Shooting with a truncated series for a Coulomb-plus-quadratic potential on the half-line

(a) A particle on the half-line x > 0, with ψ(0) = 0, has H = −d²/dx² + V with V = x²/20 − 4/x (ħ²/2m = 1). E₀ is its lowest energy. Enclose E₀ with a few terms of a Taylor series.
(b) As in (a), with V = x²/20 − 10/x.

(a) Writing ψ = xf(x) makes f a radial function in 3 dimensions, with ∇²f = f″ + 2f′/x and weight x².

Solve (H − E)Pφ = 0 by a series P = Σcₙxⁿ with c₀ = 1, and cut it off, leaving (H − E)Pφ = Rφ. If P > 0 and R ≥ 0, Barta's inequality gives E₀ ≥ E. If R ≤ 0 up to a first zero of P, then Pφ cut off there is a trial state, and E₀ ≤ E.

With E = −4 and φ = e^(−2x), n(n + 1)cₙ = (4n − 4)cₙ₋₁ + (1/20)cₙ₋₄. So c₁ = 0/2 = 0 and c₂ = 0/6 = 0. Stopping there,
  P = 1 > 0
  R = x²/20 ≥ 0
so E₀ ≥ −4.

With E = −39/10 and φ = e^(−2x), n(n + 1)cₙ = (4n − 4)cₙ₋₁ − (1/10)cₙ₋₂ + (1/20)cₙ₋₄. So c₁ = 0/2 = 0, c₂ = (−1/10)/6 = −1/60 and c₃ = (−2/15)/12 = −1/90. Stopping there,
  P(5) = 1 − 5/12 − 25/18 < 0
  −R = x⁵/1800 + x⁴/1200 − x³/900 + 49x²/600 = (1/1800)x³(x + 3/4)² + x²(49/600 − 41x/28800) ≥ 0 up to x = 5
so E₀ ≤ −39/10 = −3.9.

So −4.000 ≤ E₀ ≤ −3.900, a gap of 2.5% of the kinetic energy (4.07). Numerically (uncertified) E₀ ≈ −3.9631. On the same scale the lower bound misses it by 0.91%, and the upper by 1.6%.

(b) With E = −25 and φ = e^(−5x), n(n + 1)cₙ = (10n − 10)cₙ₋₁ + (1/20)cₙ₋₄. So c₁ = 0/2 = 0 and c₂ = 0/6 = 0. Stopping there,
  P = 1 > 0
  R = x²/20 ≥ 0
so E₀ ≥ −25.

With E = −249/10 and φ = e^(−5x), n(n + 1)cₙ = (10n − 10)cₙ₋₁ − (1/10)cₙ₋₂ + (1/20)cₙ₋₄. So c₁ = 0/2 = 0 and c₂ = (−1/10)/6 = −1/60. Stopping there,
  P(10) = 1 − 5/3 < 0
  −R = x⁴/1200 − 31x²/600 + x/3 = x(x − 5)²(x/1200 + 1/120) + 13x²/1200 + x/8 ≥ 0 up to x = 10
so E₀ ≤ −249/10 = −24.9.

So −25.000 ≤ E₀ ≤ −24.900, a gap of 0.40% of the kinetic energy (25.0). Numerically (uncertified) E₀ ≈ −24.9940. On the same scale the lower bound misses it by 0.024%, and the upper by 0.38%.